Two-sided bounds for a Dirac particle in the Tietz potential

In the continuum in three dimensions (ħ = c = 1, unit mass), the radial Dirac equations are G′ + κG/r = (1 + E − V)F and F′ − κF/r = (1 − E + V)G, with V = −0.8/(r(1 + 0.005r)²). The less singular solution is taken at r = 0. Bound the lowest level above −1 for κ = −1 (1s1/2), κ = −2 (2p3/2) and κ = 1 (2p1/2). Errors are relative to the binding energy 1 − E.

Bounds are rounded outwards (lower ones down, upper ones up). Errors come from the printed numbers.

Eliminating F shows that Q = ∫[(G′ + κG/r)²/(1 + E − V) + (1 − E + V)G²] dr vanishes on an eigenfunction. Its denominator is positive for E > −1, as V ≤ 0. Completing the square with any guess y(r) for −F/G gives Q ≥ ∫(1 + y²)(L − E)G² dr, where L = V + (1 − y² + y′ − 2κy/r)/(1 + y²). So E ≥ inf L. Since Q falls as E rises, any G with Q < 0 at a trial energy under 1 puts a level below it (Talman's minimax). Averages are taken in G². From a simple start, and with coefficients from convex optimization, each step adds the term that does best and can be rounded and proved in interval arithmetic, with near ties going to the shorter formula. A few of the others, picked by rank, are compared with it, using unrounded and uncertified optima. The tables give L at a few radii, the lower bound's error, and the time to round and prove it. Errors are measured from the middle of a validated node count's interval.

Take κ = −1 (1s1/2). As V ≥ −0.8/r, E ≥ √(1 − 0.8²) ≥ 0.6000 (2.0%).
1. With y = 0.5, L = V + (0.75 + 1/r)/1.25 ≥ 0.6, tightest at r = ∞.
2. Adding 1/(5 + r) removes 90% of the error. That gain would be 99% as large with e^(−0.2r) and 22% with r/√(0.04 + r²). With y = 0.4944 + 0.032/(5 + r), y′ + 2y/r = 0.9888/r + 0.032(10 + r)/(r(5 + r)²) and L ≥ 0.60715, tightest at r ≈ 0.68 and ∞.
3. Adding r e^(−0.2r) removes 96% of the error. That gain would be 97% as large with r/(25 + r²) and 37% with e^(−0.2r). With y = 0.4938 + 0.031/(5 + r) + 0.00118r e^(−0.2r), y′ + 2y/r = 0.9876/r + 0.031(10 + r)/(r(5 + r)²) + 0.000236(15 − r)e^(−0.2r) and L ≥ 0.607888, tightest at r ≈ 1.3.
A node count gives 0.60791857 < E < 0.60791858.
step | L(0.1) | L(0.5) | L(1.2) | L(2.3) | L(4) | error | time
1 | 0.6080 | 0.6080 | 0.6079 | 0.6079 | 0.6078 | 2.0% | 20 ms
2 | 0.61262 | 0.60726 | 0.60747 | 0.60843 | 0.60957 | 0.20% | 0.3 s
3 | 0.607898 | 0.607900 | 0.607889 | 0.607928 | 0.608205 | 0.0078% | 0.2 s
G = r e^(−1.1r) has ⟨V⟩ ≈ −0.87208 and ⟨1.1²/(1.638 − V)⟩ ≈ 0.50984, whose sum is below −0.362, so E ≤ 0.638 (7.7%). G = r^0.6 e^(−0.8r) has ⟨V⟩ ≈ −1.0587480844 and ⟨(0.4/r + 0.8)²/(1.607919 − V)⟩ ≈ 0.6666665626, whose sum is below −0.392081, so E ≤ 0.607919 (0.00011%). The Schrödinger equation gives about 0.6879, rest mass included, which these bounds exclude even without the node count.

Take κ = −2 (2p3/2). As V ≥ −0.8/r, E ≥ √(1 − (0.8/2)²) ≥ 0.9165 (10%).
1. With y = 0.209, L = V + (0.956319 + 0.836/r)/1.043681 ≥ 0.9162, tightest at r = ∞.
2. Adding r/(20 + r) removes 96% of the error. That gain would be 99% as large with e^(−0.05r). With y = 0.2106 − 0.012r/(20 + r), y′ + 4y/r = 0.8424/r − 0.048(25 + r)/(20 + r)² and L ≥ 0.92386, tightest at r ≈ 4.3.
3. Adding r e^(−0.05r) removes 98% of the error. That gain would be 99% as large with e^(−0.1r). With y = 0.208717 − 0.0103r/(20 + r) + 0.000431r e^(−0.05r), y′ + 4y/r = 0.834868/r − 0.0412(25 + r)/(20 + r)² + 0.00002155(100 − r)e^(−0.05r) and L ≥ 0.9241732, tightest at r ≈ 1.1 and 5.9.
A node count gives 0.92418049 < E < 0.92418050.
step | L(1) | L(3.2) | L(5.4) | L(8.6) | L(10) | error | time
1 | 0.9252 | 0.9244 | 0.9242 | 0.9239 | 0.9238 | 11% | 20 ms
2 | 0.92754 | 0.92398 | 0.92392 | 0.92436 | 0.92457 | 0.42% | 0.1 s
3 | 0.9241734 | 0.9241762 | 0.9241736 | 0.9241821 | 0.9241957 | 0.0096% | 0.3 s
G = r² e^(−0.43r) has ⟨V⟩ ≈ −0.1643334 and ⟨0.43²/(1.92437 − V)⟩ ≈ 0.0887005, whose sum is below −0.07563, so E ≤ 0.92437 (0.25%). G = r^1.81 e^(−0.394r) has ⟨V⟩ ≈ −0.166479528 and ⟨(0.19/r + 0.394)²/(1.9241838 − V)⟩ ≈ 0.090663231, whose sum is below −0.0758162, so E ≤ 0.9241838 (0.0044%).

Take κ = 1 (2p1/2).
1. With y = −1.3 + 1.548r/(1 + r), y′ − 2y/r = 2.6/r − 1.548(1 + 2r)/(1 + r)² and L ≥ 0.8839, tightest at r ≈ 1.8 and ∞.
2. Adding r/(2 + r) removes 86% of the error. That gain would be 94% as large with r/√(1 + r²). With y = −1.7 + 2.6r/(1 + r) − 0.685r/(2 + r), y′ − 2y/r = 3.4/r − 2.6(1 + 2r)/(1 + r)² + 1.37(1 + r)/(2 + r)² and L ≥ 0.8996, tightest at r ≈ 1.0 and 4.1.
3. Adding r/(0.5 + r) removes 83% of the error. That gain would be 97% as large with r/√(0.25 + r²). With y = −2 + 1.34r/(1 + r) − 0.265r/(2 + r) + 1.1523r/(0.5 + r), y′ − 2y/r = 4/r − 1.34(1 + 2r)/(1 + r)² + 0.53(1 + r)/(2 + r)² − 2.3046(1 + 4r)/(1 + 2r)² and L ≥ 0.90174, tightest at r ≈ 0.97, 3.8 and ∞.
A node count gives 0.902184 < E < 0.902185.
step | L(0.5) | L(1.9) | L(3.8) | L(6.5) | L(10) | error | time
1 | 1.0149 | 0.8841 | 0.8920 | 0.8958 | 0.8961 | 19% | 0.1 s
2 | 0.9194 | 0.9011 | 0.8998 | 0.9010 | 0.9038 | 2.6% | 0.2 s
3 | 0.90466 | 0.90215 | 0.90176 | 0.90231 | 0.90335 | 0.45% | 0.5 s
G = r² e^(−0.56r) has ⟨V⟩ ≈ −0.216259 and ⟨(3/r − 0.56)²/(1.9096 − V)⟩ ≈ 0.125786, whose sum is below −0.0904, so E ≤ 0.9096 (7.6%). G = r^1.13 e^(−0.366r) has ⟨V⟩ ≈ −0.2513723 and ⟨(2.13/r − 0.366)²/(1.9029 − V)⟩ ≈ 0.1542618, whose sum is below −0.0971, so E ≤ 0.9029 (0.73%).

Without the node counts, the best bounds above put E(−2) − E(−1) between 0.316254 and 0.316296, and E(1) − E(−2) between −0.0225 and −0.0212, which fixes the sign of this spin–orbit splitting.